Testing second-order perturbation theory for a quadratic-plus-quartic potential in three dimensions

(a) A particle in three dimensions has H = −∇² + V with V = r⁴/2 + 5r²/3 (ħ²/2m = 1). E₀ is its lowest energy. Let C be the energy through second order in P = r⁴/2 + 2r²/3. First order is too high and the second-order term is negative, which suggests E₀ ≥ C. Prove or refute this.
(b) E₀ is its lowest energy with angular momentum ℓ = 3. The rest is as in (a).

Bounds are rounded outwards (lower ones down, upper ones up), and in the proof C is rounded towards E₀. Gaps and percentages come from the rounded numbers as printed.

(a) The ground state has no node, so work among radial states. Here ∇²ψ = ψ″ + 2ψ′/r, with weight r².

Without P the state is φ = e^(−r²/2), at energy 3. Averaging over the normalized φ², ⟨rⁿ⁺²⟩/⟨rⁿ⟩ = (n + 3)/2, so ⟨r²⟩ = 3/2, ⟨r⁴⟩ = 15/4, ⟨r⁶⟩ = 105/8 and ⟨r⁸⟩ = 945/16. Then the first order is ⟨r⁴/2 + 2r²/3⟩ = 15/8 + 1 = 23/8. The correction gφ solves −∇²g + 2rg′ = −r⁴/2 − 2r²/3 + 23/8, and matching powers gives g = −r⁴/16 − 23r²/48. The second order is
  ⟨g(P − 23/8)⟩ = ⟨−r⁸/32 − 9r⁶/32 − 161r⁴/1152 + 529r²/384⟩ = −945/512 − 945/256 − 805/1536 + 529/256 = −767/192
so C = 3 + 23/8 − 767/192 = 361/192 < 1.881.

For real W(r), integrating ‖ψ′ + Wψ‖² by parts gives H = A†A + U, with A = d/dr + W and U = V + div W − W², where div W = W′ + 2W/r (it is enough to treat ψ that vanish near r = 0). As A†A ≥ 0, E₀ ≥ inf U, and a number lies under U if the difference can be written with no negative term. With W = ar, U = r⁴/2 + (5/3 − a²)r² + 3a, and inf U is largest near a = 1.61. For W = 3r/2,
  div W = 9/2 and W² = 9r²/4
  U = r⁴/2 − 7r²/12 + 9/2
  U − 108/25 = r⁴/2 − 7r²/12 + 9/50 = (1/2)(r² − 3/5)² + r²/60 ≥ 0
so E₀ ≥ 108/25 = 4.32. That exceeds C, so the claim is true here.

Upper bound. The mean energy of any trial state is at least E₀. The state ψ = e^(−ar²/2) has ⟨rⁿ⁺²⟩/⟨rⁿ⟩ = (n + 3)/(2a), and kinetic energy 3a/2. So ⟨H⟩ = 3a/2 + 15/(8a²) + 5/(2a), which has a minimum near a = 1.76, and a = 7/4 gives E₀ ≤ 21/8 + 30/49 + 10/7 = 1829/392 < 4.666.

So 4.320 ≤ E₀ ≤ 4.666, a gap of 7.4% of the zero-point energy. Numerically (uncertified) E₀ ≈ 4.6540. On the same scale the lower bound misses it by 7.2%, and the upper by 0.26%. C ≈ 1.8802 lies below the numerical E₀ by 60% of that scale.

(b) Writing ψ = r³Yf(r), with Y a spherical harmonic, makes f a radial function in 9 dimensions, with ∇²f = f″ + 8f′/r and weight r⁸.

Without P the state is φ = e^(−r²/2), at energy 9. Averaging over the normalized φ², ⟨rⁿ⁺²⟩/⟨rⁿ⟩ = (n + 9)/2, so ⟨r²⟩ = 9/2, ⟨r⁴⟩ = 99/4, ⟨r⁶⟩ = 1287/8 and ⟨r⁸⟩ = 19305/16. Then the first order is ⟨r⁴/2 + 2r²/3⟩ = 99/8 + 3 = 123/8. The correction gφ solves −∇²g + 2rg′ = −r⁴/2 − 2r²/3 + 123/8, and matching powers gives g = −r⁴/16 − 41r²/48. The second order is
  ⟨g(P − 123/8)⟩ = ⟨−r⁸/32 − 15r⁶/32 + 451r⁴/1152 + 1681r²/128⟩ = −19305/512 − 19305/256 + 4961/512 + 15129/256 = −2837/64
so C = 9 + 123/8 − 2837/64 = −1277/64 < −19.953.

For real W(r), integrating ‖f′ + Wf‖² by parts gives H = A†A + U, with A = d/dr + W and U = V + div W − W², where div W = W′ + 8W/r (it is enough to treat f that vanish near r = 0). With W = ar, U = r⁴/2 + (5/3 − a²)r² + 9a, and inf U is largest near a = 1.98. For W = 2r,
  div W = 18 and W² = 4r²
  U = r⁴/2 − 7r²/3 + 18
  U − 61/4 = r⁴/2 − 7r²/3 + 11/4 = (1/2)(r² − 7/3)² + 1/36 ≥ 0
so E₀ ≥ 61/4 = 15.25. That exceeds C, so the claim is true here.

Upper bound. The state f = e^(−ar²/2) has ⟨rⁿ⁺²⟩/⟨rⁿ⟩ = (n + 9)/(2a), and kinetic energy 9a/2. So ⟨H⟩ = 9a/2 + 99/(8a²) + 15/(2a), which has a minimum near a = 2.08, and a = 17/8 gives E₀ ≤ 153/16 + 792/289 + 60/17 = 73209/4624 < 15.833.

A more flexible state does better. Take f = (1 + r²/2)φ with φ = e^(−5r²/4), so that f′/φ = −5r³/4 − 3r/2. Averaging over the normalized φ², ⟨rⁿ⁺²⟩/⟨rⁿ⟩ = (n + 9)/5, so ⟨r²⟩ = 9/5, ⟨r⁴⟩ = 99/25, ⟨r⁶⟩ = 1287/125 and ⟨r⁸⟩ = 3861/125. Then
  norm = ⟨r⁴/4 + r² + 1⟩ = 99/100 + 9/5 + 1 = 379/100
  kinetic = ⟨25r⁶/16 + 15r⁴/4 + 9r²/4⟩ = 1287/80 + 297/20 + 81/20 = 2799/80
  potential = ⟨r⁸/8 + 11r⁶/12 + 13r⁴/6 + 5r²/3⟩ = 3861/1000 + 4719/500 + 429/50 + 3 = 24879/1000
and E₀ ≤ (2799/80 + 24879/1000)/(379/100) = 119733/7580 < 15.796.

So 15.250 ≤ E₀ ≤ 15.796, a gap of 3.5% of the height above the bottom of the well. Numerically (uncertified) E₀ ≈ 15.7925. On the same scale the lower bound misses it by 3.4%, and the upper bounds 15.833 and 15.796 by 0.26% and 0.022%. C ≈ −19.9531 lies below the numerical E₀ by 226% of that scale.